Casimir bounds for Fe₇Ni₃ as a 10-site fragment of the simple cubic lattice

Sites 1, 3, 4, 6, 8, 9, 10 are Fe³⁺ (s = 5/2); sites 2, 5, 7 are Ni²⁺ (s = 1). H = Σ J Sᵢ·Sⱼ over 14 bonds (model values, cm⁻¹):
J = 20 on 1–2, 1–3, 1–6, 2–4, 3–4, 3–7, 4–5, 4–8, 5–10, 6–7, 7–8, 7–9, 8–10, 9–10
Bound E₀, the lowest of its 7,558,272 energies, by splitting H into solvable pieces.

Bounds are rounded outwards (lower ones down, upper ones up). Gaps, the slack and its shares come from the printed numbers.

If H is a sum of pieces, E₀ is at least the sum of their lowest eigenvalues. S(A) sums the spins on the sites A, so S(A)² = Σ s(s+1) + 2Σ Sᵢ·Sⱼ. Two such spins of sizes a and b, coupled to c (written a ⊗ b → c), have S(A)·S(B) = [c(c+1) − a(a+1) − b(b+1)]/2. Images are under (1 10)(2 5)(3 8)(6 9).

Minimizing each bond, E₀ ≥ −8×20×1×(5/2 + 1) − 6×20×(5/2)×(5/2 + 1) = −1610. That would need S₄·S(2,3,5,8) = −2×3.5 − 2×8.75 = −24.5, below its minimum −20.

A star is a site with some of its neighbours. A linear program shares the couplings among stars:
  20 S₄·S(2,3,5,8) ≥ −20×(5/2)×(7 + 1) = −400
  20 S₇·S(3,6,8,9) ≥ −20×1×(10 + 1) = −220
  20 S₁·S(2,3,6) ≥ −20×(5/2)×(6 + 1) = −350; likewise S₁₀·S(5,8,9)
So E₀ ≥ −400 − 220 − 2×350 = −1320. Bicliques such as S(1,4)·S(2,3) gain nothing.

Any state's mean energy bounds E₀ from above. A collinear state with 2, 3, 5, 6, 8, 9 down satisfies every bond and gives −6×125 − 8×50 = −1150. In a coupled state Sᵢ acts as gᵢS(A) (projection theorem), with g = 1 at first. Joining A to B adds the energy K times the product S(A)·S(B), where K = Σ J gᵢgⱼ over the bonds between them:
  Align S(2,3,6) to 6: g = 1/6 for s = 1 and 5/12 for s = 5/2.
  Align S(4,7) to 7/2: g = 2/7 for s = 1 and 5/7 for s = 5/2.
  Align S(5,8,9) to 6: g = 1/6 for s = 1 and 5/12 for s = 5/2.
  S(5,8,9) with S₁₀, 6 ⊗ 5/2 → 7/2: product (15.75 − 42 − 8.75)/2 = −17.5, K = 20×(1/6) + 2×20×(5/12) = 20, energy −350; g scales by (42 − 17.5)/15.75 = 14/9 and −5/9.
  S₁ with S(2,3,6), 5/2 ⊗ 6 → 7/2: product (15.75 − 8.75 − 42)/2 = −17.5, K = 20×(1/6) + 2×20×(5/12) = 20, energy −350; g scales by (8.75 − 17.5)/15.75 = −5/9 and 14/9.
  S(1,2,3,6) with S(5,8,9,10), 7/2 ⊗ 7/2 → 7: product (56 − 15.75 − 15.75)/2 = 12.25, K = 0, energy 0; g scales by 1/2 and 1/2.
  S(1,2,3,5,6,8,9,10) with S(4,7), 7 ⊗ 7/2 → 7/2: product (15.75 − 56 − 15.75)/2 = −28, K = 2×20×(7/54)×(5/7) + 2×20×(35/108)×(5/7) + 4×20×(2/7)×(35/108) = 550/27, energy −15400/27.
So E₀ ≤ −2×350 − 15400/27 = −34300/27, with S = 7/2.

method | certified E₀ | relative gap to −1295.7
14 bonds | ≥ −1610.0 | 24%
+ 42 stars | ≥ −1320.0 | 1.9%
+ 5 bicliques | ≥ −1320.0 | 1.9%
+ mixtures of S(A)², S(B)², S(A)·S(B) (1 s) | ≥ −1320.0 | 1.9%
SDP, ⟨O†O⟩ ≥ 0 for O linear in the spins (25 moments, <0.1 s) | ≥ −1719.4 | 33%
SDP, O quadratic (560 moments, 0.3 s) | ≥ −1297.5 | 0.14%
collinear | ≤ −1150.0 | 11%
coupled | ≤ −1270.3 | 2.0%
matrix-product state (80 multiplets kept, S = 7/2, 1 s) | ≤ −1295.7 | 0

Uncertified ⟨Sᵢ·Sⱼ⟩, averaged over images, in the matrix-product state (coupled state in brackets): −2.85 (−2.92) on 1–2, −7.03 (−7.29) on 1–3, −7.38 (−7.29) on 1–6, −2.81 (−2.59) on 2–4, −6.96 (−6.48) on 3–4, −2.67 (−2.59) on 3–7, −2.70 (−2.59) on 6–7. The last split's slack, −1295.7 + 1320 = 24.3, divides among its pieces by how far their means in that state (from unrounded correlations) exceed their minima:
piece | mean | minimum | share with images
20 S₁·S(2,3,6) | −345.1 | −350 | 40%
20 S₄·S(2,3,5,8) | −390.9 | −400 | 37%
20 S₇·S(3,6,8,9) | −214.7 | −220 | 22%
Rounding makes the shares total 99%.